Anisotropic two-mode Rabi model: fifth level of a sector

A doublet (σz = ±1, σ₊ = σ₋† = |↑⟩⟨↓|) couples to untruncated oscillators a and b. In units of a's quantum,
H = a†a + 0.75b†b + 2.5σz + 0.25(abσ₊ + a†b†σ₋) + 0.1(a†b†σ₊ + abσ₋).
Enclose the fifth-lowest eigenvalue E among the states that H connects to |1,0,↓⟩ (one quantum in a, none in b).

Bounds are rounded outwards (lower ones down, upper ones up). Gaps come from the printed numbers.

abσ₊ annihilates |1,0,↓⟩, and a†b†σ₊ and a†b†σ₋ alternately generate |1,0,↓⟩, |2,1,↑⟩, |3,2,↓⟩, |4,3,↑⟩, |5,4,↓⟩, …. In this chain d(n) = ⟨n|H|n⟩ and β(n) = ⟨n−1|H|n⟩², counting sites from 0.
|2j+1,2j,↓⟩: d(2j) = (2j+1) + 0.75(2j) − 2.5 = 3.5j − 1.5, β(2j) = 0.0625(2j+1)(2j).
|2j+2,2j+1,↑⟩: d(2j+1) = (2j+2) + 0.75(2j+1) + 2.5 = 3.5j + 5.25, β(2j+1) = 0.01(2j+2)(2j+1).
Thus d = −1.5, 5.25, 2, 8.75, 5.5, 12.25, 9, 15.75, … and β = 0, 0.02, 0.375, 0.12, 1.25, 0.3, 2.625, 0.56, ….

For any weight q > 0, a link can lower the energy by at most qψ(n)² + (β/q)ψ(n−1)², by a completed square. So H ≥ diag R, with R(n) = d(n) − q(n) − β(n+1)/q(n+1) and q(0) = 0. For the tail, q(2j) = 0.25(2j+1) and q(2j+1) = 0.25(2j+2) give, for n ≥ 1,
R(2j) = 3.5j − 1.5 − 0.25(2j+1) − 0.04(2j+1) = 2.92j − 1.79,
R(2j+1) = 3.5j + 5.25 − 0.25(2j+2) − 0.25(2j+2) = 2.5j + 4.25.
Beyond site 9, R(n) ≥ R(10) = 12.81 ≥ x = 8.262, so there the pivots of H − x, eliminated inwards by p(n) = d(n) − x − β(n+1)/p(n+1), are at least q(n). From q(10) = 2.75, rounding down:
p(9): 10.988 − 6.875/2.75 → 8.488
p(8): 4.238 − 0.9/8.488 → 4.131
p(7): 7.488 − 4.5/4.131 → 6.398
p(6): 0.738 − 0.56/6.398 → 0.65
p(5): 3.988 − 2.625/0.65 → −0.051
p(4): −2.762 + 0.3/0.051 → 3.12
p(3): 0.488 − 1.25/3.12 → 0.087
p(2): −6.262 − 0.12/0.087 → −7.642
p(1): −3.012 + 0.375/7.642 → −2.963
p(0): −9.762 + 0.02/2.963 → −9.756
With four negative pivots, Sylvester's law of inertia allows at most four levels below x, so E ≥ 8.262.

Cutting the chain after site 9 can only raise each level (Ritz). At x = 8.264, rounding up:
p(9): 10.986 → 10.986
p(8): 4.236 − 0.9/10.986 → 4.155
p(7): 7.486 − 4.5/4.155 → 6.403
p(6): 0.736 − 0.56/6.403 → 0.649
p(5): 3.986 − 2.625/0.649 → −0.058
p(4): −2.764 + 0.3/0.058 → 2.409
p(3): 0.486 − 1.25/2.409 → −0.032
p(2): −6.264 + 0.12/0.032 → −2.514
p(1): −3.014 + 0.375/2.514 → −2.864
p(0): −9.764 + 0.02/2.864 → −9.757
Five are negative, so E < 8.264.

Likewise, with more digits and enough sites to converge, for levels 1 to 6:
level | uncoupled | lower | upper
1 | −1.5 | −1.5031 | −1.5030
2 | 2 | 1.8708 | 1.8709
3 | 5.25 | 5.1118 | 5.1119
4 | 5.5 | 5.3647 | 5.3648
5 | 8.75 | 8.2634 | 8.2635
6 | 9 | 9.1113 | 9.1114
Levels 3 and 4 stay at least 0.252 apart.

Levels 4 to 6 have the mean spacing D ≈ 1.87. Each row is a separate certificate, whose pivots keep more digits than the worked ones.
last site kept | lower (pivots) | upper (chain cut there) | gap/D | time
4 | 6.97 (tail) | 9.12 | 1.1 | 4 ms
5 | 6.97 (tail) | 9.11 | 1.1 | 4 ms
6 | 8.09 | 8.34 | 0.13 | 4 ms
8 | 8.2625 | 8.2637 | 6.4e-4 | 4 ms
9 | 8.263349 | 8.263423 | 4.0e-5 | 4 ms
11 | 8.263400118 | 8.263400194 | 4.1e-8 | 5 ms
(tail): set by the least R further out.

The uncertified eigenvector's largest weights are 84% on |7,6,↓⟩ and 14% on |6,5,↑⟩, with ⟨a†a⟩ ≈ 6.86, ⟨b†b⟩ ≈ 5.86 and ⟨σz⟩ ≈ −0.692.